Spin conditions in density-matrix bounds: PS⁻, (8e, 6o)

The bond length is set to 2.01 Å. H is the Coulomb Hamiltonian of 8 electrons in the 6 natural orbitals of a CASSCF/def2-SVP solution, averaged equally over ³A₂ and ¹A₂, with 12 inner orbitals (8 a₁, 2 b₁, 2 b₂) kept full. This finite model is defined by its integrals in double precision, and its lower bounds say nothing about the continuum.

Orbitals (C2v labels; main atomic weights):
1 (b₁), 2 (b₂): π; S 3p 71%, P 3p 28%
3 (a₁): σ; S 3p 57%, P 3p 40%
4 (b₁), 5 (b₂): π*; P 3p 71%, S 3p 28%
6 (a₁): σ*; P 3p 46%, S 3p 35%

The determinant Φ with occupations |222110⟩ and unpaired spins up lies at −738.0399 hartree. E is H's lowest triplet eigenvalue, in millihartree (mEh) from there, and −E will be called the correlation energy. How much does each way of imposing the spin tighten the lower bound, and can the bounds order the triplet and the singlet of this H?

Energy bounds are rounded outwards (lower ones down, upper ones up). The gaps and percentages that follow come from the printed numbers.

⟨H⟩ is linear in the one- and two-electron density matrices (the moments), so its minimum under conditions that every state obeys is a lower bound, here certified in interval arithmetic. The minimizing moments are called the optimum. With annihilators a, occupations n = a†a and their total N, ⟨B†B⟩ ≥ 0 for any linear combination B of monomials aa (D), a†a† (Q) or a†a (G). For aaa (T1) or a†aa (T2), the three-electron terms cancel in ⟨B†B + BB†⟩ ≥ 0. T2′ is ⟨B†B + CC†⟩ ≥ 0, where C is of type a†aa and B adds single annihilators to it.

Full CI (28 ³A₂ functions) gives a state Ψ with the leading weights |222110⟩ 0.963, |112220⟩ 0.0093, |121211⟩ 0.0091, |211121⟩ 0.0091, |220112⟩ 0.0062, |111221⟩ 0.00086 and occupations 1.979, 1.979, 1.967, 1.020, 1.020, 0.035. Ψ proves E ≤ −33.155 and is numerically exact, so a lower bound's gap to that is its own slack. The lowest singlet (¹A₁, led by |222200⟩ 0.474, |222020⟩ 0.474) is at most −5.959 and the lowest quintet (⁵B₁, led by |212111⟩ 0.966, |112211⟩ 0.028) is at most 280.5.

With only ⟨X(N − 8)⟩ = 0, for X = 1 or a†a, every spin is admitted. ⟨X(S_z − 1)⟩ = 0 admits every S ≥ 1. ⟨S²⟩ = 2 on spin-averaged moments admits mixtures, such as 2/3 singlet and 1/3 quintet (2/3×0 + 1/3×6 = 2). Those trial states give 2/3×(−5.959) + 1/3×280.5 ≈ 89.5, which is above E, so this mixture does no harm. One can also fix ⟨S²⟩ together with any S_z of the triplet. In the top component, S_z = 1, which is Ψ's and has 5 ↑ and 3 ↓ electrons, ⟨S₋S₊⟩ = 2 − 1×2 = 0, so ⟨XS₊⟩ = 0 as well.

Lower bounds on E, with gaps over the correlation energy:
imposed | moments | DQG | DQG+T1 | DQG+T1+T2′ | seconds | ⟨S²⟩ at DQG
no spin | 120 | −36.24 (9.3%) | −35.27 (6.4%) | −33.445 (0.87%) | 0.06/0.09/0.3 | 1.98
S², averaged | 120 | −35.53 (7.2%) | −35.045 (5.7%) | −33.445 (0.87%) | 0.06/0.1/0.4 | 2.00
S_z = 1 alone | 276 | −33.911 (2.3%) | −33.697 (1.6%) | −33.248 (0.28%) | 0.2/0.3/1.0 | 2.00
S², S_z = 0 | 276 | −35.28 (6.4%) | −34.910 (5.3%) | −33.388 (0.70%) | 0.2/0.3/1.5 | 2.00
S², S_z = 1, S₊ | 276 | −33.909 (2.3%) | −33.695 (1.6%) | −33.237 (0.25%) | 0.1/0.3/1.0 | 2.00

The top component closes 68% of the averaged DQG gap.

Even in the top component, the DQG optimum violates T1, for example on orbitals 1, 2 [π], 3 [σ] and 6 [σ*]. Take B₁ = a₃↓a₂↓a₂↑, B₂ = a₃↓a₁↓a₁↑ and B₃ = a₆↓a₆↑a₃↓ (braces are anticommutators).
rounded mean of | Ψ | DQG
{B₁†, B₁} = n₂↑n₂↓n₃↓ + (1−n₂↑)(1−n₂↓)(1−n₃↓) = 1 − n₂↑ − n₂↓ − n₃↓ + n₂↑n₂↓ + n₂↑n₃↓ + n₂↓n₃↓ | 0.9692 | 0.9677
{B₂†, B₂} = n₁↑n₁↓n₃↓ + (1−n₁↑)(1−n₁↓)(1−n₃↓) | 0.9692 | 0.9677
{B₃†, B₃} = n₃↓n₆↑n₆↓ + (1−n₃↓)(1−n₆↑)(1−n₆↓) | 0.0008 | 0.0004
{B₁†, B₂} = [n₃↓ + (1−n₃↓)]a†₂↑a†₂↓a₁↓a₁↑ = a†₂↑a†₂↓a₁↓a₁↑ | 0.0004 | 0.0004
{B₁†, B₃} = [n₃↓ + (1−n₃↓)]a†₂↑a†₂↓a₆↓a₆↑ = a†₂↑a†₂↓a₆↓a₆↑ | −0.0198 | −0.0212
{B₂†, B₃} = [n₃↓ + (1−n₃↓)]a†₁↑a†₁↓a₆↓a₆↑ = a†₁↑a†₁↓a₆↓a₆↑ | −0.0198 | −0.0212
For B = B₁ + B₂ + 31B₃, the last column gives ⟨B†B + BB†⟩ = 0.9677 + 0.9677 + 961×0.0004 + 2×0.0004 − 62×0.0212 − 62×0.0212 = −0.3082, against 0.2528 in Ψ. Alone, this 3×3 block gives E ≥ −33.857, closing 6.9% of the gap.

There too, the DQG optimum violates T2, for example on orbitals 1 [π], 3 [σ], 4 [π*] and 6 [σ*]. Take B₁ = a†₆↑a₃↓a₁↓ and B₂ = a†₁↑a₄↓a₁↓.
rounded mean of | Ψ | DQG
{B₁†, B₁} = n₁↓n₃↓(1−n₆↑) + (1−n₁↓)(1−n₃↓)n₆↑ = n₆↑ + n₁↓n₃↓ − n₁↓n₆↑ − n₃↓n₆↑ | 0.96358 | 0.96178
{B₂†, B₂} = (1−n₁↑)n₁↓n₄↓ + n₁↑(1−n₁↓)(1−n₄↓) | 0.00015 | −0.00001
{B₁†, B₂} = [n₁↓ + (1−n₁↓)]a†₁↑a†₃↓a₆↑a₄↓ = a†₁↑a†₃↓a₆↑a₄↓ | −0.01187 | −0.01523
The last column's −0.00001 for B₂ is already impossible, and the cross term makes it worse. For B = B₁ + 39B₂, ⟨B†B + BB†⟩ = 0.96178 − 1521×0.00001 − 78×0.01523 = −0.24137, against 0.26587 in Ψ. Alone, this 2×2 block gives E ≥ −33.903, closing 0.8% of the gap.

With averaged moments, the DQG optimum violates T1, for example on orbitals 3 [σ] and 6 [σ*]. For B = a₆↑a₃↓a₃↑, {B†, B} = n₃↑n₃↓n₆↑ + (1−n₃↑)(1−n₃↓)(1−n₆↑) = 1 − n₃↑ − n₃↓ − n₆↑ + n₃↑n₃↓ + n₃↑n₆↑ + n₃↓n₆↑ has the mean 0.0008 in the averaged Ψ, but −0.0005 in that optimum.

The singlet is bounded with averaged moments and ⟨S²⟩ = 0. With the top component's bounds and the two trial energies, that encloses its height above the triplet.
conditions | singlet ≥ | at least | at most
DQG | −8.32 | −8.32 − (−33.155) = 24.835 | −5.959 − (−33.909) = 27.950
DQG+T1 | −8.13 | −8.13 − (−33.155) = 25.025 | −5.959 − (−33.695) = 27.736
DQG+T1+T2′ | −6.231 | −6.231 − (−33.155) = 26.924 | −5.959 − (−33.237) = 27.278
DQG proves that the triplet is the lower of the two in these orbitals, and the last rung pins the splitting to a width of 0.354, or 1.3% of the trial energies' difference.